Casimir bounds for Mn₉ as a triangular cupola

Sites 1…6 are Mn³⁺ (s = 2); sites 7, 8, 9 are Mn²⁺ (s = 5/2). H = Σ J Sᵢ·Sⱼ over 15 bonds (model values, cm⁻¹):
J = 6 on 1–7, 2–7, 3–8, 4–8, 5–9, 6–9
J = 4 on 1–2, 1–6, 2–3, 3–4, 4–5, 5–6, 7–8, 7–9, 8–9
Bound E₀, the lowest of its 3,375,000 energies, by splitting H into solvable pieces.

Bounds, including those in the coupled state's steps, are rounded outwards (lower ones down, upper ones up). Gaps, the slack and its shares come from the printed numbers.

If H is a sum of pieces, E₀ is at least the sum of their lowest eigenvalues. S(A) sums the spins on the sites A, so S(A)² = Σ s(s+1) + 2Σ Sᵢ·Sⱼ. Two such spins of sizes a and b, coupled to c (written a ⊗ b → c), have S(A)·S(B) = [c(c+1) − a(a+1) − b(b+1)]/2. Images are under the 6 symmetries generated by (1 2)(3 6)(4 5)(8 9) and (1 3 5)(2 4 6)(7 8 9).

Minimizing each bond, E₀ ≥ −6×4×2×(2 + 1) − 6×6×2×(5/2 + 1) − 3×4×(5/2)×(5/2 + 1) = −501. That would need S₇·S(1,2,8,9) = −2×7 − 2×8.75 = −31.5, below its minimum −25.

A star is a site with some of its neighbours. A linear program shares the couplings among stars:
  2 S₁·S(2,6,7) ≥ −2×2×(13/2 + 1) = −30; likewise S₂·S(1,3,7), S₃·S(2,4,8), S₄·S(3,5,8), S₅·S(4,6,9) and S₆·S(1,5,9)
  2 S₇·S(1,2,8) ≥ −2×(5/2)×(13/2 + 1) = −37.5; likewise S₇·S(1,2,9), S₈·S(3,4,7), S₈·S(3,4,9), S₉·S(5,6,7) and S₉·S(5,6,8)
Pairs in several pieces get their full J: 2×2 = 4 on 1–2, 1–6, 7–8; 3×2 = 6 on 1–7 (and pairs equivalent by symmetry). So E₀ ≥ −6×30 − 6×37.5 = −405. No weights do better: ⟨Sᵢ·Sⱼ⟩ = −4.75 on 1–2, 3–4, 5–6; −4 on 1–6, 2–3, 4–5; −6.25 on 1–7, 2–7, 3–8, 4–8, 5–9, 6–9, 7–8, 7–9, 8–9 obeys all such inequalities at this energy. But it makes S(1,2,7)² = 20.75 + 2×(−4.75 − 2×6.25) = −13.75, below its minimum 0.75.

Adding triangles:
  2 S₁·S(6,7) ≥ −2×2×(9/2 + 1) = −22; likewise S₂·S(3,7), S₃·S(2,8), S₄·S(5,8), S₅·S(4,9) and S₆·S(1,9)
  2 S(1,2,7)² ≥ 2×(1/2)×(3/2) = 1.5; likewise S(3,4,8)² and S(5,6,9)²
  2 S(7,8,9)² ≥ 2×(1/2)×(3/2) = 1.5
Pairs in several pieces get their full J: 2×2 = 4 on 1–6; 4 + 2 = 6 on 1–7 (and pairs equivalent by symmetry). Subtract the squares' s(s+1) terms, 12×6 + 12×8.75 = 177. So E₀ ≥ −6×22 + 3×1.5 + 1.5 − 177 = −303. Bicliques such as S(1,9)·S(6,7) gain nothing.

S(A)², S(B)² and S(A)·S(B) commute, so mixed pieces are solvable too, bonded or not:
  0.9 S(1…9)² ≥ 0.9×(1/2)×(3/2) = 0.675
  −1.8 S(1,2)·S(4,5,8,9) + 0.4 S(1,2)² + 1.1 S(4,5,8,9)² is least at 4 ⊗ 3 → 7: −1.8×12 + 0.4×20 + 1.1×12 = −0.4 [3 images]
  2 S₇·S(1,2) + 0.7 S(1,2)² is least at 5/2 ⊗ 3 → 1/2: 2×(−10) + 0.7×12 = −11.6 [3 images]
  −2.2 S₇·S(3,6) + 0.9 S(3,6)² is least at 5/2 ⊗ 3 → 11/2: −2.2×7.5 + 0.9×12 = −5.7 [3 images]
Pairs in several pieces get their full J: 1.8 + 1.4 + 0.8 = 4 on 1–2; 1.8 − 1.8 = 0 on 1–3, 1–8; 2×1.8 − 2×1.8 = 0 on 1–4; 2.2 + 1.8 = 4 on 1–6, 7–8; 2.2 + 2 + 1.8 = 6 on 1–7; 2.2 + 1.8 − 1.8 − 2.2 = 0 on 1–9 (and pairs equivalent by symmetry). Subtract the squares' s(s+1) terms, 24×6 + 9.3×8.75 = 225.375. So E₀ ≥ 0.675 − 3×0.4 − 3×11.6 − 3×5.7 − 225.375 = −277.8.

Any state's mean energy bounds E₀ from above. A collinear state with 3, 4, 6, 7 down frustrates 1–2, 3–4, 5–9, 8–9 and gives −5×30 − 2×25 − 4×16 + 2×16 + 25 + 30 = −177. In a coupled state Sᵢ acts as gᵢS(A) (projection theorem), with g = 1 at first. Joining A to B adds the energy K times the product S(A)·S(B), where K = Σ J gᵢgⱼ over the bonds between them:
  Align S(3,7) to 9/2: g = 4/9 for s = 2 and 5/9 for s = 5/2.
  Align S(5,8) to 9/2: g = 4/9 for s = 2 and 5/9 for s = 5/2.
  S₂ with S(3,7), 2 ⊗ 9/2 → 5/2: product (8.75 − 6 − 24.75)/2 = −11, K = 4×(4/9) + 6×(5/9) = 46/9, energy −506/9; g scales by (6 − 11)/8.75 = −4/7 and 11/7.
  S₄ with S(5,8), 2 ⊗ 9/2 → 5/2: product (8.75 − 6 − 24.75)/2 = −11, K = 4×(4/9) + 6×(5/9) = 46/9, energy −506/9; g scales by (6 − 11)/8.75 = −4/7 and 11/7.
  S(2,3,7) with S₆, 5/2 ⊗ 2 → 9/2: product (24.75 − 8.75 − 6)/2 = 5, K = 0, energy 0; g scales by (8.75 + 5)/24.75 = 5/9 and 4/9.
  S₁ with S(2,3,6,7), 2 ⊗ 9/2 → 5/2: product (8.75 − 6 − 24.75)/2 = −11, K = 4×(−20/63) + 4×(4/9) + 6×(275/567) = 646/189, energy −7106/189; g scales by (6 − 11)/8.75 = −4/7 and 11/7.
  S(1,2,3,6,7) with S(4,5,8), 5/2 ⊗ 5/2 → 3: product (12 − 8.75 − 8.75)/2 = −2.75, K = 4×(−4/7)×(2420/3969) + 6×(2420/3969)×(55/63) + 4×(44/63)×(44/63) + 4×(3025/3969)×(55/63) > 6.4127, energy < −17.634; g scales by 1/2 and 1/2.
  S(1…8) with S₉, 3 ⊗ 5/2 → 1/2: product (0.75 − 12 − 8.75)/2 = −10, K = 2×6×(22/63) + 4×(3025/7938) + 4×(55/126) > 7.46082, energy < −74.608.
So E₀ ≤ −2×506/9 − 7106/189 − 17.634 − 74.608 < −242.28, with S = 1/2.

method | certified E₀ | relative gap to −263.11
15 bonds | ≥ −501.00 | 90%
+ 57 stars | ≥ −405.00 | 54%
+ 4 triangles | ≥ −303.00 | 15%
+ 3 bicliques | ≥ −303.00 | 15%
10 pieces as above | ≥ −277.80 | 5.6%
best mixed pieces found (0.2 s) | ≥ −276.75 | 5.2%
SDP, ⟨O†O⟩ ≥ 0 for O linear in the spins (8 moments, <0.1 s) | ≥ −314.45 | 20%
SDP, O quadratic (132 moments, <0.1 s) | ≥ −267.87 | 1.8%
collinear | ≤ −177.00 | 33%
coupled | ≤ −242.28 | 7.9%
matrix-product state (80 multiplets kept, S = 1/2, 1 s) | ≤ −263.11 | 0

Uncertified ⟨Sᵢ·Sⱼ⟩, averaged over images, in the matrix-product state (coupled state in brackets): 2.06 (1.04) on 1–2, −4.90 (−4.89) on 1–6, −5.25 (−4.33) on 1–7, −3.33 (−3.34) on 7–8. The last split's slack, −263.11 + 277.8 = 14.69, divides among its pieces by how far their means in that state (from unrounded correlations) exceed their minima:
piece | mean | minimum | share with images
2 S₇·S(1,2) + 0.7 S(1,2)² | −9.72 | −11.6 | 38%
−1.8 S(1,2)·S(4,5,8,9) + 0.4 S(1,2)² + 1.1 S(4,5,8,9)² | 1.4 | −0.4 | 37%
−2.2 S₇·S(3,6) + 0.9 S(3,6)² | −4.5 | −5.7 | 25%
0.9 S(1…9)² | 0.675 | 0.675 | 0%